Bosons with frustrated hopping on the kagome lattice at fixed chemical potential: moment bootstrap

Each site of the infinite kagome lattice (corner-sharing triangles) holds any number of bosons, n = b†b. A site has 4 neighbours.
H = Σ_⟨ij⟩ (b_i†b_j + h.c.) + 4 Σ n_i(n_i − 1) − Σ n_i.
Bound e, the lowest energy per site over all particle numbers.

Bounds and proved ranges are rounded outwards (lower ends down, upper ends up). Gaps come from the rounded bounds.

For a first lower bound, dropping (b_i + b_j)†(b_i + b_j) ≥ 0 from every bond leaves 4n(n − 1) − 5n on each site. For n = 0, 1, 2, … this convex function starts 0, −5, −2, 9, so e ≥ −5.

Trial states give the upper bounds −1.349 from a mean-field product with ⟨n⟩ = 0.79 and |⟨b⟩| = 0.66; −1.441 from a product of clusters of 3 sites.

The bootstrap works with the moments of a large periodic lattice's ground state, which stays a ground state when averaged over the space group, complex conjugation and the global phase. Let 1 be a neighbour of site 0, and average over the choices. Then
e = −⟨n⟩ + 4⟨b†²b²⟩ + 4⟨b₀†b₁⟩.
Minimizing this under constraints that the ground state obeys gives a lower bound. For any operators O, the matrix ⟨O†O′⟩ is positive (positivity), and ⟨[H, O]⟩ = 0 (stationarity). As no O can lower the energy, the matrix G(O, O′) = ½⟨O†[H, O′] + O′†[H, O]⟩ is positive too (stability). For example,
G(b, b) = ⟨n⟩ − 8⟨b†²b²⟩ − 4⟨b₀†b₁⟩
G(b†, b†) = −1 + 15⟨n⟩ + 8⟨b†²b²⟩ + 4⟨b₀†b₁⟩
G(n, n) = −4⟨b₀†b₁⟩
G(b², b²) = −6⟨b†²b²⟩ − 16⟨b†³b³⟩ − 8⟨b₀†²b₀b₁⟩
G(b†b², b†b²) = −7⟨b†²b²⟩ − 23⟨b†³b³⟩ − 8⟨b†⁴b⁴⟩ − 8⟨b₀†²b₀b₁⟩ − 4⟨b₀†³b₀²b₁⟩
G(b†², b†²) = 12 + 120⟨n⟩ + 102⟨b†²b²⟩ + 16⟨b†³b³⟩ + 16⟨b₀†b₁⟩ + 8⟨b₀†²b₀b₁⟩
G(b, b†b²) = −7⟨b†²b²⟩ − 8⟨b†³b³⟩ − 4⟨b₀†²b₀b₁⟩

The first rung is positivity for the operators 1, b₀², b₀³, and b, b† and n on site 0 and its 4 neighbours. Later rungs add stationarity and stability, which grow with the moments in use, and these groups of operators with their adjoints (not counting any that the first rung has):
hops (8 operators): b_i†b_j, n_j on bonds at site 0
far (44 operators): b within three steps
two-step (28 operators): b_i†b_k for two-step paths that contain site 0, other than the hops
cubics (42 operators): b_i, n_i b_i, n_i b_j, b_i†b_j² on the hops' bonds
pairs (17 operators): b_i², b_i b_j there
quartics (25 operators): b_i†²b_i², b_i†²b_i b_j, n_i n_j there
integers: ⟨O†(n₀ − m)(n₀ − m − 1)O′⟩ is positive, for m = 0…3 and O of degree 2 or less
Each dual certificate is checked in interval arithmetic. Its residual is controlled by a priori bounds ⟨b†ᵏbᵏ⟩ ≤ 1.7, 1.1, 0.82, 0.77, … for k = 1, 2, …, which follow from G(bᵏ, bᵏ) ≥ 0.

Each row keeps the earlier constraints. Where there was a choice, the first column shows the gap that each candidate would leave, and the best was taken. Gaps to −1.441 are relative to the size of the best trial state's hopping energy, which is 0.894.
gap if added | added | moments | largest matrix | e ≥ | gap | seconds (other candidates excluded)
– | first rung | 9 | 6 | −3.001 | 174% | 0.03
– | stationarity and stability | 15 | 6 | −3.001 | 174% | 0.01
hops 94%, far 174%, two-step 135%, cubics 65%, pairs 174%, quartics 174%, integers 174% | cubics | 66 | 26 | −2.022 | 65% | 0.04
hops 60%, far 60%, two-step 64%, pairs 60%, quartics 63%, integers 52% | integers | 105 | 26 | −1.909 | 52% | 0.07
hops 52%, far 46%, two-step 52%, pairs 52%, quartics 52% | far | 222 | 48 | −1.853 | 46% | 0.4
hops 46%, two-step 46%, pairs 45%, quartics 45% | pairs | 248 | 48 | −1.844 | 45% | 1
hops 45%*, two-step 45%, quartics 45% | quartics | 279 | 48 | −1.840 | 45% | 0.5
hops 42%, two-step 44% | hops | 773 | 48 | −1.820 | 42% | 2
– | two-step | 861 | 67 | −1.791 | 39% | 3
The last rung has 104 stationarity equations. Its gap is 66% without stability, 45%* without quartics, 44% without hops, 42% without two-step, 41% without cubics, 40% without far, 40% without integers, 40% without stationarity and still 39% without pairs. An asterisk means that the solver stalled short of the optimum, and the entry is the best that was certified with those constraints or some of them.

Some optimal moments of the first and last rungs follow. They are uncertified, and quantities at an optimum use their unrounded values. Extremizing a moment on the last rung, with the energy held below the best trial state's, proves a range for it. A dash marks a first-rung moment that isn't in e.
moment | first rung | last rung | proved range
⟨n⟩ | 1.00 | 0.95 | 0.62 to 1.04
⟨b†²b²⟩ | 0.00 | 0.10 | 0.02 to 0.18
⟨b₀†b₁⟩ | −0.50 | −0.31 | −0.34 to −0.17
⟨n₀n₁⟩ | – | 0.87 | 0.29 to 1.06
⟨b†³b³⟩ | – | 0.009 | −0.001 to 0.016
At the last optimum, G(b, b†b²)² ≤ G(b, b) G(b†b², b†b²) reads 0.204² ≤ 1.39 × 0.300. The bounds leave open whether the density is exactly 1. Maximizing e under the same constraints, with no trial state, gives e ≤ −1.109. In all, −1.791 ≤ e ≤ −1.441. Fitted to the last rung's moments, the operator A ≈ b₀ + 1.79n₀b₀ + 0.7 Σ_j b_j − 0.14n₀ Σ_j b_j + 0.52 Σ_j n_j b_j has ⟨A†A⟩ = 0.033 before rounding, against 0.95 for its first term alone, so its square is a nearly tight constraint.

With stationarity, stability, cubics, integers and far added, at other chemical potentials:
coefficient of Σ n | e ≥ | trial state's e | ⟨n⟩
1 | −0.43 | −0.18 | 0.18 to 0.75
−3 | −3.89 | −3.34 | 0.80 to 1.26
−5 | −6.12 | −5.46 | 0.93 to 1.57